An expectation value from energy bounds for a linear rotor in an axial field

(a) A linear rotor has H = L² + V with V = −10 cos θ − 2 cos²θ, in units of its rotational constant. E₀ is its lowest energy. Enclose ⟨cos²θ⟩₀, the average in the eigenstate of energy E₀.
(b) As in (a), with V = −10 cos θ − 4 cos²θ.
(c) As in (a), with V = −10 cos θ − 6 cos²θ.

Bounds are rounded outwards (lower ones down, upper ones up). Gaps and percentages come from the rounded numbers as printed.

(a) The ground state has no node, so work among functions of θ alone. Here ∇²ψ = ψ″ + ψ′ cot θ, with weight sin θ. With c = cos θ ∈ [−1, 1], V = −2c² − 10c.

If H + λO ≥ e, then E₀ + λ⟨O⟩₀ ≥ e. With an upper bound on E₀, each sign of λ bounds ⟨O⟩₀ from one side. Here O = c². Take ψ = 1 + 5c + 5c², so that ψ′ = (−10c − 5) sin θ. Averaging over the normalized measure, ⟨cⁿ⁺²⟩/⟨cⁿ⟩ = (n + 1)/(n + 3) and odd moments vanish, so ⟨c²⟩ = 1/3, ⟨c⁴⟩ = 1/5 and ⟨c⁶⟩ = 1/7. Then
  norm = ⟨25c⁴ + 50c³ + 35c² + 10c + 1⟩ = 5 + 35/3 + 1 = 53/3
  kinetic = ⟨−100c⁴ − 100c³ + 75c² + 100c + 25⟩ = −20 + 25 + 25 = 30
  potential = ⟨−50c⁶ − 350c⁵ − 570c⁴ − 370c³ − 102c² − 10c⟩ = −50/7 − 114 − 34 = −1086/7
and E₀ ≤ (30 − 1086/7)/(53/3) = −2628/371 < −7.08. That decimal is used below.

For real W(θ), integrating ‖ψ′ + Wψ‖² by parts gives H = A†A + U, with A = d/dθ + W and U = V + div W − W², where div W = W′ + W cot θ. As A†A ≥ 0, H ≥ inf U, and a number lies under U if the difference can be written with no negative term.

With λ = 7, V becomes 5c² − 10c. For W = (31/16 − c) sin θ,
  div W = −3c² + 31c/8 + 1 and W² = −c⁴ + 31c³/8 − 705c²/256 − 31c/8 + 961/256
  U = c⁴ − 31c³/8 + 1217c²/256 − 9c/4 − 705/256
  U + 25/8 = c⁴ − 31c³/8 + 1217c²/256 − 9c/4 + 95/256 = (1 − c)[(c − 1/2)²(8511/6656 − c) + (3969/6656)(c − 37/126)²] ≥ 0
so H + 7O ≥ −25/8 = −3.125. Hence ⟨O⟩₀ ≥ (−25/8 + 7.08)/7 = 113/200 = 0.565.

With λ = −7, V becomes −9c² − 10c. For W = (173/50 − 3c/20) sin θ,
  div W = −9c²/20 + 173c/25 + 3/20 and W² = −9c⁴/400 + 519c³/500 − 119491c²/10000 − 519c/500 + 29929/2500
  U = 9c⁴/400 − 519c³/500 + 24991c²/10000 − 1021c/500 − 14777/1250
  U + 619/50 = (1 − c)[(c − 2/3)²(6633/12500 − 9c/400) + (22743/50000)(c − 16/19)²] ≥ 0
so H − 7O ≥ −619/50 = −12.38. Hence ⟨O⟩₀ ≤ (−619/50 + 7.08)/(−7) = 53/70 < 0.758.

So 0.565 ≤ ⟨cos²θ⟩₀ ≤ 0.758, a gap of 77% of the observable's standard deviation (0.252). Numerically (uncertified) ⟨cos²θ⟩₀ ≈ 0.6759. On the same scale the lower bound misses it by 44%, and the upper by 33%.

(b) With c = cos θ ∈ [−1, 1], V = −4c² − 10c.

Take ψ = 1 + 5c + 5c², so that ψ′ = (−10c − 5) sin θ. Averaging over the normalized measure, ⟨cⁿ⁺²⟩/⟨cⁿ⟩ = (n + 1)/(n + 3) and odd moments vanish, so ⟨c²⟩ = 1/3, ⟨c⁴⟩ = 1/5 and ⟨c⁶⟩ = 1/7. Then
  norm = ⟨25c⁴ + 50c³ + 35c² + 10c + 1⟩ = 5 + 35/3 + 1 = 53/3
  kinetic = ⟨−100c⁴ − 100c³ + 75c² + 100c + 25⟩ = −20 + 25 + 25 = 30
  potential = ⟨−100c⁶ − 450c⁵ − 640c⁴ − 390c³ − 104c² − 10c⟩ = −100/7 − 128 − 104/3 = −3716/21
and E₀ ≤ (30 − 3716/21)/(53/3) = −3086/371 < −8.31. That decimal is used below.

With λ = 8, V becomes 4c² − 10c. For W = (2 − 5c/6) sin θ,
  div W = −5c²/2 + 4c + 5/6 and W² = −25c⁴/36 + 10c³/3 − 119c²/36 − 10c/3 + 4
  U = 25c⁴/36 − 10c³/3 + 173c²/36 − 8c/3 − 19/6
  U + 147/40 = (c − 1/2)²[(1 − c)(35/18 − 25c/36) + 43/1296] + (5/324)(c − 19/20)² ≥ 0
so H + 8O ≥ −147/40 = −3.675. Hence ⟨O⟩₀ ≥ (−147/40 + 8.31)/8 = 927/1600 > 0.579.

With λ = −18, V becomes −22c² − 10c. For W = (189/40) sin θ,
  div W = 189c/20 and W² = 35721/1600 − 35721c²/1600
  U = 521c²/1600 − 11c/20 − 35721/1600
  U + 11279/500 = 521c²/1600 − 11c/20 + 1859/8000 = (55/169)(c − 169/200)² + 49c²/270400 ≥ 0
so H − 18O ≥ −11279/500 = −22.558. Hence ⟨O⟩₀ ≤ (−11279/500 + 8.31)/(−18) = 1781/2250 < 0.792.

So 0.579 ≤ ⟨cos²θ⟩₀ ≤ 0.792, a gap of 89% of the observable's standard deviation (0.239). Numerically (uncertified) ⟨cos²θ⟩₀ ≈ 0.7008. On the same scale the lower bound misses it by 51%, and the upper by 38%.

(c) With c = cos θ ∈ [−1, 1], V = −6c² − 10c.

Take ψ = 1 + 6c + 6c², so that ψ′ = (−12c − 6) sin θ. Averaging over the normalized measure, ⟨cⁿ⁺²⟩/⟨cⁿ⟩ = (n + 1)/(n + 3) and odd moments vanish, so ⟨c²⟩ = 1/3, ⟨c⁴⟩ = 1/5 and ⟨c⁶⟩ = 1/7. Then
  norm = ⟨36c⁴ + 72c³ + 48c² + 12c + 1⟩ = 36/5 + 16 + 1 = 121/5
  kinetic = ⟨−144c⁴ − 144c³ + 108c² + 144c + 36⟩ = −144/5 + 36 + 36 = 216/5
  potential = ⟨−216c⁶ − 792c⁵ − 1008c⁴ − 552c³ − 126c² − 10c⟩ = −216/7 − 1008/5 − 42 = −9606/35
and E₀ ≤ (216/5 − 9606/35)/(121/5) = −8094/847 < −9.55. That decimal is used below.

With λ = 9, V becomes 3c² − 10c. For W = (17/8 − 3c/4) sin θ,
  div W = −9c²/4 + 17c/4 + 3/4 and W² = −9c⁴/16 + 51c³/16 − 253c²/64 − 51c/16 + 289/64
  U = 9c⁴/16 − 51c³/16 + 301c²/64 − 41c/16 − 241/64
  U + 17/4 = (1 − c)[(c − 1/2)²(31/16 − 9c/16) + c²/8] ≥ 0
so H + 9O ≥ −17/4 = −4.25. Hence ⟨O⟩₀ ≥ (−17/4 + 9.55)/9 = 53/90 > 0.588.

With λ = −21, V becomes −27c² − 10c. For W = 5 sin θ,
  div W = 10c and W² = 25 − 25c²
  U = −2c² − 25
  U + 27 = 2 − 2c² = 2(1 − c²) ≥ 0
so H − 21O ≥ −27. Hence ⟨O⟩₀ ≤ (−27 + 9.55)/(−21) = 349/420 < 0.831.

So 0.588 ≤ ⟨cos²θ⟩₀ ≤ 0.831, a gap of 107% of the observable's standard deviation (0.228). Numerically (uncertified) ⟨cos²θ⟩₀ ≈ 0.7216. On the same scale the lower bound misses it by 59%, and the upper by 48%.